Choosing moments to bound the energy of a six-site cluster with 11 bonds in the Hubbard model

The six sites have one orbital each, and the 11 bonds are 1–2–3–4–5–6, 1–4, 1–6, 2–5, 2–6, 3–5 and 3–6. The Hamiltonian is H = −t Σ hᵢⱼ + U Σ nᵢ↑nᵢ↓, where hᵢⱼ = Σσ (c†ᵢσ cⱼσ + h.c.) hops along a bond. Here t = 1 and U = 8, so energies are in units of t.

E₀ is the lowest energy of this finite lattice model with seven electrons. Which of 10 families of constraints raise a lower bound on it most?

Bounds are rounded outwards (lower ones down, upper ones up), and in the table of candidates, shares between 1.5% and 2% are rounded down. Unless stated otherwise, gaps and percentages come from the printed numbers.

The one-electron levels are −3.732, −0.414, −0.268, 1 (twice) and 2.414, so seven free electrons leave an open shell, with one in the two orbitals at 1, at a total of −7.83. With the interaction, the best determinant found, with Sᶻ = 3/2, gives E₀ ≤ 4.073, and a Lanczos vector of spin 3/2 over 300 determinants gives E₀ ≤ 3.824. Their difference, 0.249, serves as the correlation energy.

A ground state chosen with total Sᶻ = ½ makes the matrix ⟨A†B⟩ positive semidefinite for A, B in any list of operators, and has ⟨A†(Σnᵢ − 7)⟩ = ⟨A†(Sᶻ − ½)⟩ = 0, so the least ⟨H⟩ under these conditions is a lower bound. The first list has 1, cᵢσ, nᵢ, nᵢ↑nᵢ↓, cᵢ↑cᵢ↓, the spins Sᵢ and their adjoints. Averaging over the eight permutations of the sites that preserve H leaves 62 unknown moments, and the bound is 0.171. No state has the optimal moments found. They make site 2 empty, single and double with probabilities p₀ = 0.000, p₁ = 1.000 and p₂ = 0.000, for which Cauchy–Schwarz limits √(⟨h₁₂⟩² + ⟨h₂₃⟩² + ⟨h₂₅⟩² + ⟨h₂₆⟩²) to √(8p₁)(√p₀ + √p₂) = 0.00, yet they have √(0.707² + 0.500² + 0.500² + 1.000²) = 1.41.

At site 1 the equations of motion are
  [c₁↑, H] = −c₂↑ − c₄↑ − c₆↑ + 8n₁↓c₁↑,
  [n₁↓c₁↑, H] = 8n₁↓c₁↑ − (n₁↓c₂↑ − S⁻₁c₂↓ + c†₂↓c₁↑c₁↓) − (n₁↓c₄↑ − S⁻₁c₄↓ + c†₄↓c₁↑c₁↓) − (n₁↓c₆↑ − S⁻₁c₆↓ + c†₆↓c₁↑c₁↓).
They suggest some of these 10 candidates, each taken together with adjoints, spin-rotated images and i ↔ j:
- Hubbard operators: nᵢ↓cᵢ↑ on the 6 sites
- bond hops: c†ᵢσ cⱼσ′ on the 11 bonds
- spin-dressed electrons: Sᶻᵢcⱼ↑ + S⁻ᵢcⱼ↓ on the 11 bonds
- pair-dressed holes: c†ⱼ↓cᵢ↑cᵢ↓ on the 11 bonds
- spin-3/2 operators: S⁺ᵢcⱼ↓ on the 11 bonds
- electron triples: cᵢ↑cᵢ↓cⱼ↑ on the 11 bonds
- distant spin dressings: Sᶻᵢcₖ↑ + S⁻ᵢcₖ↓ on the 4 pairs i, k two bonds apart
- distant pairs: cᵢσ cₖσ′ on the 4 pairs i, k two bonds apart
- three-site operators: the spin-½ parts of c†cc, one factor per site, on the 18 connected triples
- two-site density matrices: ρ ⪰ 0 on the 11 bonds

Each round tries every candidate left. The table gives the share of the remaining gap that it closes, and the best is kept. A row ends when its family is kept. We stop after five rounds. Figures for sets whose bounds aren't printed use unrounded values.

candidate | round 1 | round 2 | round 3 | round 4 | round 5
Hubbard operators | 62%
bond hops | 53% | 12% | 1% | 4% | 4%
spin-dressed electrons | 0% | 60%
pair-dressed holes | 28% | 4% | 9% | 13% | 22%
spin-3/2 operators | 0.1% | 3% | 18% | 8% | 6%
electron triples | 0% | 0.2% | 0.3% | 1.9% | 3%
distant spin dressings | 0% | 20% | 33% | 29%
distant pairs | 5% | 0.4% | 3% | 0.1% | 0.1%
three-site operators | <0.1% | 10% | 33%
two-site density matrices | 37% | 37% | 3% | 6% | 6%

round | added | moments | largest block | seconds for the kept set | E₀ ≥ | gap/correlation energy
1 | Hubbard operators | 86 | 6 | 0.07 | 2.424 | 562%
2 | spin-dressed electrons | 216 | 10 | 0.1 | 3.269 | 223%
3 | three-site operators | 1060 | 37 | 15 | 3.453 | 149%
4 | distant spin dressings | 1131 | 39 | 12 | 3.562 | 105%
5 | pair-dressed holes | 1148 | 45 | 18 | 3.619 | 82%

The spin-dressed electrons work together with the Hubbard operators: they raise the bound by under 0.001 in round 1, but by 0.845 in round 2. Once the Hubbard operators are in, the gain from bond hops falls from 1.919 to 0.161. Leaving one family out of the final set multiplies its gap by 7.6 (Hubbard operators), 4.1 (spin-dressed electrons), 1.63 (three-site operators), 1.57 (distant spin dressings) and 1.28 (pair-dressed holes).

Here are some uncertified moments of the optima found, beside the symmetry-averaged trial state's. Spin correlations are left out where the energy needn't fix them yet.

moment | round 1 | round 2 | round 5 | trial state
⟨n₁⟩ | 1.186 | 1.162 | 1.144 | 1.099
⟨n₂⟩ | 1.157 | 1.169 | 1.178 | 1.201
⟨n₁↑n₁↓⟩ | 0.205 | 0.184 | 0.163 | 0.120
⟨n₂↑n₂↓⟩ | 0.168 | 0.182 | 0.191 | 0.211
⟨h₁₂⟩ | 0.737 | 0.548 | 0.480 | 0.295
⟨h₁₄⟩ | 0.541 | 0.749 | 0.591 | 0.825
⟨h₂₃⟩ | 0.361 | 0.428 | 0.425 | 0.511
⟨h₂₆⟩ | 0.649 | 0.417 | 0.438 | 0.401
⟨S₁·S₂⟩ | – | −0.101 | −0.084 | 0.056
⟨S₁·S₄⟩ | – | −0.239 | −0.206 | −0.547
⟨S₂·S₃⟩ | – | 0.006 | 0.029 | 0.066
⟨S₂·S₆⟩ | – | 0.085 | 0.045 | 0.140

The mean occupations per one-electron orbital, each rounded on its own, are:

level | round 1 | round 2 | round 5 | trial state
−3.732 | 1.999 | 1.956 | 1.927 | 1.930
−0.414 | 1.769 | 1.390 | 1.361 | 1.079
−0.268 | 1.300 | 1.387 | 1.335 | 1.494
1.000 | 0.833 | 0.960 | 0.959 | 1.000
2.414 | 0.267 | 0.346 | 0.459 | 0.497

With the multipliers checked in interval arithmetic, the families kept give 3.619 ≤ E₀ ≤ 3.824. For other values of U, here is the bracket with the first list and Hubbard operators, and the share of it that one more family closes.

U | −8 | −2 | 1 | 2 | 4 | 16
E₀ ≤ | −28.203 | −12.253 | −5.844 | −4.020 | −0.845 | 12.180
E₀ ≥ | −29.435 | −12.618 | −6.029 | −4.593 | −2.079 | 10.802
bond hops | 16% | 42% | 51% | 30% | 15% | 11%
spin-dressed electrons | 11% | 28% | 68% | 64% | 56% | 63%
pair-dressed holes | 18% | 28% | 35% | 20% | 7% | 3%
spin-3/2 operators | 11% | 7% | 14% | 12% | 5% | 2%
electron triples | 0% | 0% | 0% | 0% | 0% | 4%
distant spin dressings | 2% | 2% | 18% | 19% | 20% | 15%
distant pairs | 0% | 0% | 0% | 0% | 0% | 0.4%
three-site operators | 15% | 28% | 21% | 18% | 11% | 7%
two-site density matrices | 21% | 30% | 32% | 34% | 32% | 47%